Weighted Anderson clusters for the spin-(1, 2) Heisenberg chain with biquadratic exchange

Each cell n ∈ ℤ has spins aₙ and bₙ of lengths 1 and 2 (ħ = 1), and

H = Σₙ [aₙ·bₙ + bₙ·aₙ₊₁ + 0.1 [(aₙ·bₙ)² + (bₙ·aₙ₊₁)²]].

Bound the ground-state energy per cell, e, by sharing each coupling among its copies in a finite cluster, equally and then optimally.

Gaps come from the printed, rounded bounds.

If the translates of K add up to H, then e is at least K's lowest level. All bounds are verified and rounded outwards. On the consecutive sites b₁, a₂, b₂, equal shares give

K = a₂·b₂ + b₁·a₂ + (1/10) [(a₂·b₂)² + (b₁·a₂)²].

For total spin 3, with b₁ + a₂ of length 1, 2 or 3, the matrix is [[−66/25, 27√10/50, 3√6/25], [27√10/50, −3/10, 9√15/25], [3√6/25, 9√15/25, 87/50]]. The lowest sectors of K begin at −1.8 for total spin 0 (1 multiplet), −2.291 for 1 (3), −2.924 for 2 (3) and −(9 + 3√433)/20 ≈ −3.5713 for 3 (3). So e ≥ −3.572.

On the consecutive sites a₁, b₁, a₂, b₂ (written a₁…b₂), equal shares give

K = (1/2) (a₁·b₁ + a₂·b₂) + b₁·a₂ + (1/20) [(a₁·b₁)² + (a₂·b₂)²] + (1/10) (b₁·a₂)².

The lowest sectors of K begin at −2.291 for total spin 0 (3 multiplets), −3.105 for 1 (7), −3.6832 for 2 (9) and −3.174 for 3 (8). So e ≥ −3.684.

The lowest multiplet has ⟨a₁·b₁⟩ = −2.87 and ⟨a₂·b₂⟩ = −2.22; ⟨(a₁·b₁)²⟩ = 8.47 and ⟨(a₂·b₂)²⟩ = 6.27. To first order, moving part of a positive coupling to a copy with a higher mean raises the level, though the joint optimum need not follow this for every copy. Optimizing and rounding gives

K = 0.14 a₁·b₁ + 0.86 a₂·b₂ + b₁·a₂ + 0.04 (a₁·b₁)² + 0.06 (a₂·b₂)² + 0.1 (b₁·a₂)².

The lowest sectors of K begin at −2.918 for total spin 1, −3.5691 for 2, −3.553 for 3 and −3.093 for 4. So e ≥ −3.570. This cluster's −3.569 in the table below uses the shares before rounding.

Matrix-product states of bond dimension χ give e ≤ −3.468 (χ = 2), −3.496 (χ = 4) and −3.500 (χ = 8 to 48). For 6 of the 10 clusters tried, picked by their results, the table has the lower bound with equal shares, that level's total spin, and the bound with optimized shares. A gap is the distance to −3.500 as a fraction of that bound's depth below the infinite-temperature energy of 0.8.

cluster | spins | states | equal shares | total spin | gap | optimized | gap | time
b₁a₂b₂ | 3 | 75 | −3.572 | 3 | 1.7% | −3.572 | 1.7% | 0.01 s
a₁…b₂ | 4 | 225 | −3.684 | 2 | 4.3% | −3.569 | 1.6% | 0.05 s
b₁…b₃ | 5 | 1125 | −3.537 | 4 | 0.86% | −3.535 | 0.81% | 0.1 s
a₁…b₃ | 6 | 3375 | −3.614 | 3 | 2.7% | −3.533 | 0.77% | 0.4 s
a₁…a₄ | 7 | 10125 | −3.682 | 2 | 4.2% | −3.531 | 0.72% | 1 s
b₁…b₄ | 7 | 16875 | −3.525 | 5 | 0.58% | −3.520 | 0.47% | 3 s

So −3.520 ≤ e ≤ −3.500. The lower bound comes from the row b₁…b₄, by a separate certificate that is not printed. The cluster a₁…a₄, which cuts b₀·a₁, (b₀·a₁)² on the left and a₄·b₄, (a₄·b₄)² on the right, leaves an optimized gap of 0.031, which is 1.6 times the 0.020 of b₁…b₄, which cuts a₁·b₁, (a₁·b₁)² on the left and b₄·a₅, (b₄·a₅)² on the right. On a₁…b₃ optimizing gains 0.081. With the rest kept equal, reweighting aₙ·bₙ and bₙ·aₙ₊₁ alone recovers 99.6% of the unrounded gain; (aₙ·bₙ)² and (bₙ·aₙ₊₁)² alone, 92% (separate gains need not add up).

On b₁…b₄, the rounded shares below, listed from left to right, prove e ≥ −3.521. This cluster's −3.520 in the table above uses the shares before rounding. At the optimum, some state of the lowest level gives all copies of a term one mean. The means are uncertified.

term | copies' means at equal shares | new shares | common mean at the optimum | trial state
aₙ·bₙ | −2.42, −2.44, −2.51 | 0.3, 0.49, 0.21 | −2.453 | −2.438
bₙ·aₙ₊₁ | −2.51, −2.44, −2.42 | 0.2, 0.5, 0.3 | −2.453 | −2.438
(aₙ·bₙ)² | 6.83, 6.89, 7.13 | 0.04, 0.04, 0.02 | 6.933 | 6.883
(bₙ·aₙ₊₁)² | 7.13, 6.89, 6.83 | 0.02, 0.04, 0.04 | 6.933 | 6.883

Periodic rings have the uncertified energies per cell −3.5689 for 2 cells (below [−3.520, −3.500]), −3.5137 for 3 (inside) and −3.5035 for 4 (inside).

With coupling J on (aₙ·bₙ)² and (bₙ·aₙ₊₁)², the cluster a₁…b₂ has these rounded best shares. The upper bounds use χ ≤ 16.

J | equal-share bound | shares of aₙ·bₙ | (aₙ·bₙ)² | e ≥ | e ≤
0.05 | −4.434 | 0, 1 | 0, 0.05 | −4.282 | −4.192
0.15 | −2.942 | 0.2, 0.8 | 0.05, 0.1 | −2.868 | −2.817
0.2 | −2.213 | 0.3, 0.7 | 0.08, 0.12 | −2.174 | −2.148
0.3 | −1.285 | 0.5, 0.5 | 0.15, 0.15 | −1.285 | −1.221